A sum of squares for the cluster model in a field on an infinite decorated chain of three sites per cell

Each site has a spin ½ with Pauli matrices X, Y, Z, and a string is a product of these. H is the sum of h over all shifts of the site numbers by multiples of 3. Enclose the ground-state energy per cell, e₀, for
  (a) h = −3Z₁Z₂X₄Z₅Z₆Z₇ − 2Z₃Z₄X₅Z₇ − Z₃Z₄X₆Z₈Z₉ − 3X₁ − 2X₂ − 2X₃
  (b) h = −Z₁Z₂X₄Z₅Z₆Z₇ − Z₃Z₄X₅Z₇ − Z₃Z₄X₆Z₈Z₉ − 2X₁ − 2X₂ − 2X₃

Bounds are rounded outwards (lower ones down, upper ones up). Unless stated otherwise, percentages come from the rounded numbers as printed.

(a) Giving each term its own lowest eigenvalue, e₀ ≥ −13. The aim is to write the energy as a constant plus squares A†A, whose means cannot be negative. H is unchanged by shifts. Average the ground state over them, and write ≃ between operators that then have equal means. In A†A, two strings with real coefficients leave a cross term only if they commute, and a relative factor i reverses that. Take
  A₁ = 3Z₃Z₄X₆Z₈Z₉ − 8Z₄Z₅X₇Z₈Z₉Z₁₀ + 5iZ₄Y₅X₇Z₈Z₉Z₁₀ + 3iZ₄Z₅X₇Z₈Z₉Y₁₀
    A₁†A₁ = 107 − 48Z₃Z₅X₆X₇Z₁₀ − 80X₅ − 48X₁₀ + 30X₅X₁₀ ≃ 107 − 48Z₃Z₅X₆X₇Z₁₀ − 80X₂ − 48X₁ + 30X₂X₇
  A₂ = 2X₄ − X₈ − X₉ + iZ₃Y₄X₅Z₇
    A₂†A₂ = 7 − 4X₄X₈ − 4X₄X₉ − 4Z₃Z₄X₅Z₇ + 2X₈X₉ ≃ 7 − 4X₁X₅ − 4X₁X₆ − 4Z₃Z₄X₅Z₇ + 2X₂X₃
  A₃ = 3X₂ − 5X₇ − 2iY₃Z₄X₅Z₇ − 3iZ₆Y₇X₈Z₁₀
    A₃†A₃ = 47 − 30X₂X₇ + 20Y₃Z₄X₅Y₇ − 30Z₆Z₇X₈Z₁₀ ≃ 47 − 30X₂X₇ + 20Y₃Z₄X₅Y₇ − 30Z₃Z₄X₅Z₇
  A₄ = 6 − 8Z₃Z₄X₅Z₇ − 2X₇ + 5iY₃Z₄X₅Z₇
    A₄†A₄ = 129 − 96Z₃Z₄X₅Z₇ − 24X₇ − 80X₃ − 20Y₃Z₄X₅Y₇ ≃ 129 − 96Z₃Z₄X₅Z₇ − 24X₁ − 80X₃ − 20Y₃Z₄X₅Y₇
  A₅ = 5 − Z₃Z₄X₆Z₈Z₉ − 3Z₄Z₅X₇Z₈Z₉Z₁₀ − 2X₄ − X₈ − X₉
    A₅² = 41 − 10Z₃Z₄X₆Z₈Z₉ − 30Z₄Z₅X₇Z₈Z₉Z₁₀ − 20X₄ − 10X₈ − 10X₉ + 6Z₃Z₅X₆X₇Z₁₀ + 4X₄X₈ + 4X₄X₉ + 2X₈X₉ ≃ 41 − 10Z₃Z₄X₆Z₈Z₉ − 30Z₁Z₂X₄Z₅Z₆Z₇ − 20X₁ − 10X₂ − 10X₃ + 6Z₃Z₅X₆X₇Z₁₀ + 4X₁X₅ + 4X₁X₆ + 2X₂X₃
Let W = A₁†A₁ + 8A₂†A₂ + A₃†A₃ + A₄†A₄ + 8A₅², and compare it with the energy term by term:
operator | coefficient in W | in 80h
Z₁Z₂X₄Z₅Z₆Z₇ | 8·(−30) = −240 | −240
Z₃Z₄X₅Z₇ | 8·(−4) − 30 − 96 = −158 | −160
Z₃Z₄X₆Z₈Z₉ | 8·(−10) = −80 | −80
X₁ | −48 − 24 + 8·(−20) = −232 | −240
X₂ | −80 + 8·(−10) = −160 | −160
X₃ | −80 + 8·(−10) = −160 | −160
Z₃Z₅X₆X₇Z₁₀ | −48 + 8·6 = 0 | 0
X₂X₇ | 30 − 30 = 0 | 0
X₁X₅ | 8·(−4) + 8·4 = 0 | 0
X₁X₆ | 8·(−4) + 8·4 = 0 | 0
X₂X₃ | 8·2 + 8·2 = 32 | 0
Y₃Z₄X₅Y₇ | 20 − 20 = 0 | 0
1 | 107 + 8·7 + 47 + 129 + 8·41 = 667 | 0
So 80h ≃ W − 667 − 2Z₃Z₄X₅Z₇ − 8X₁ − 32X₂X₃. As ⟨W⟩ ≥ 0 and no string's mean exceeds 1 in size, e₀ ≥ (−667 − 2 − 8 − 32)/80 = −8.8625.

For an upper bound, start from the state with X₁ = X₂ = X₃ = 1, repeated every three sites. With c = cos θ and s = sin θ, U = exp(iθG/2) has U†PU = cP + i·sPG if P anticommutes with G. Apply U, with all its repeats, in turn for
  G = Z₁Z₂X₄Z₅Y₆Z₇, c₁ = 24/25, s₁ = 7/25
  G = Y₃Z₄X₅Z₇, c₂ = 40/41, s₂ = 9/41
Only products of the fixed strings have nonzero means in the starting state, so ⟨Z₁Z₂X₄Z₅Z₆Z₇⟩ = s₁c₂ = 56/205, ⟨Z₃Z₄X₅Z₇⟩ = c₁s₂ = 216/1025, ⟨Z₃Z₄X₆Z₈Z₉⟩ = 0, ⟨X₁⟩ = c₁²c₂² = 36864/42025, ⟨X₂⟩ = c₁² = 576/625, ⟨X₃⟩ = c₁c₂ = 192/205. This gives ⟨h⟩ = −3·(56/205) − 2·(216/1025) − 3·(36864/42025) − 2·(576/625) − 2·(192/205) ≤ −7.5889.

Hence −8.8625 ≤ e₀ ≤ −7.5889, a gap of 17% of the trial energy's depth below the spectrum's mean (at 0). A ring of 12 sites gives −7.725 (uncertified). Of the unrounded lower bound's slack in that ring, in shares rounded to add up, the squares in turn hold 17%, 8%, 10%, 14%, 45%, and the leftover terms 6%.

(b) Term by term, e₀ ≥ −9. Average as before. Take
  A₁ = 4 − Z₃Z₄X₆Z₈Z₉ − Z₄Z₅X₇Z₈Z₉Z₁₀ − 2X₈ − 2X₉
    A₁² = 26 − 8Z₃Z₄X₆Z₈Z₉ − 8Z₄Z₅X₇Z₈Z₉Z₁₀ − 16X₈ − 16X₉ + 2Z₃Z₅X₆X₇Z₁₀ + 8X₈X₉ ≃ 26 − 8Z₃Z₄X₆Z₈Z₉ − 8Z₁Z₂X₄Z₅Z₆Z₇ − 16X₂ − 16X₃ + 2Z₃Z₅X₆X₇Z₁₀ + 8X₂X₃
  A₂ = Z₃Z₄X₆Z₈Z₉ − 2Z₄Z₅X₇Z₈Z₉Z₁₀ + 2iZ₄Z₅X₇Z₈Z₉Y₁₀
    A₂†A₂ = 9 − 4Z₃Z₅X₆X₇Z₁₀ − 8X₁₀ ≃ 9 − 4Z₃Z₅X₆X₇Z₁₀ − 8X₁
  A₃ = 2X₂ − 2X₃ − iY₃Z₄X₅Z₇
    A₃†A₃ = 9 − 8X₂X₃ − 4Z₃Z₄X₅Z₇
  A₄ = 3 − Z₃Z₄X₅Z₇ − 3X₄
    A₄² = 19 − 6Z₃Z₄X₅Z₇ − 18X₄ ≃ 19 − 6Z₃Z₄X₅Z₇ − 18X₁
Let W = 6A₁² + 3A₂†A₂ + 6A₃†A₃ + 4A₄²:
operator | in W | in 48h
Z₁Z₂X₄Z₅Z₆Z₇ | 6·(−8) = −48 | −48
Z₃Z₄X₅Z₇ | 6·(−4) + 4·(−6) = −48 | −48
Z₃Z₄X₆Z₈Z₉ | 6·(−8) = −48 | −48
X₁ | 3·(−8) + 4·(−18) = −96 | −96
X₂ | 6·(−16) = −96 | −96
X₃ | 6·(−16) = −96 | −96
Z₃Z₅X₆X₇Z₁₀ | 6·2 + 3·(−4) = 0 | 0
X₂X₃ | 6·8 + 6·(−8) = 0 | 0
1 | 6·26 + 3·9 + 6·9 + 4·19 = 313 | 0
So 48h ≃ W − 313. As ⟨W⟩ ≥ 0, e₀ ≥ −313/48 ≥ −6.5209.

For an upper bound, start from the state with X₁ = X₂ = X₃ = 1, repeated every three sites. Apply U, with all its repeats, for
  G = Y₃Z₄X₅Z₇, c₁ = 40/41, s₁ = 9/41
Then ⟨Z₁Z₂X₄Z₅Z₆Z₇⟩ = ⟨Z₃Z₄X₆Z₈Z₉⟩ = 0, ⟨Z₃Z₄X₅Z₇⟩ = s₁ = 9/41, ⟨X₁⟩ = c₁² = 1600/1681, ⟨X₂⟩ = 1, ⟨X₃⟩ = c₁ = 40/41. This gives ⟨h⟩ = −9/41 − 2·(1600/1681) − 2 − 2·(40/41) ≤ −6.0743.

Hence −6.5209 ≤ e₀ ≤ −6.0743, a gap of 7.4% of the trial energy's depth below the spectrum's mean (at 0). A ring of 12 sites gives −6.200. The squares hold 33%, 25%, 21%, 21%.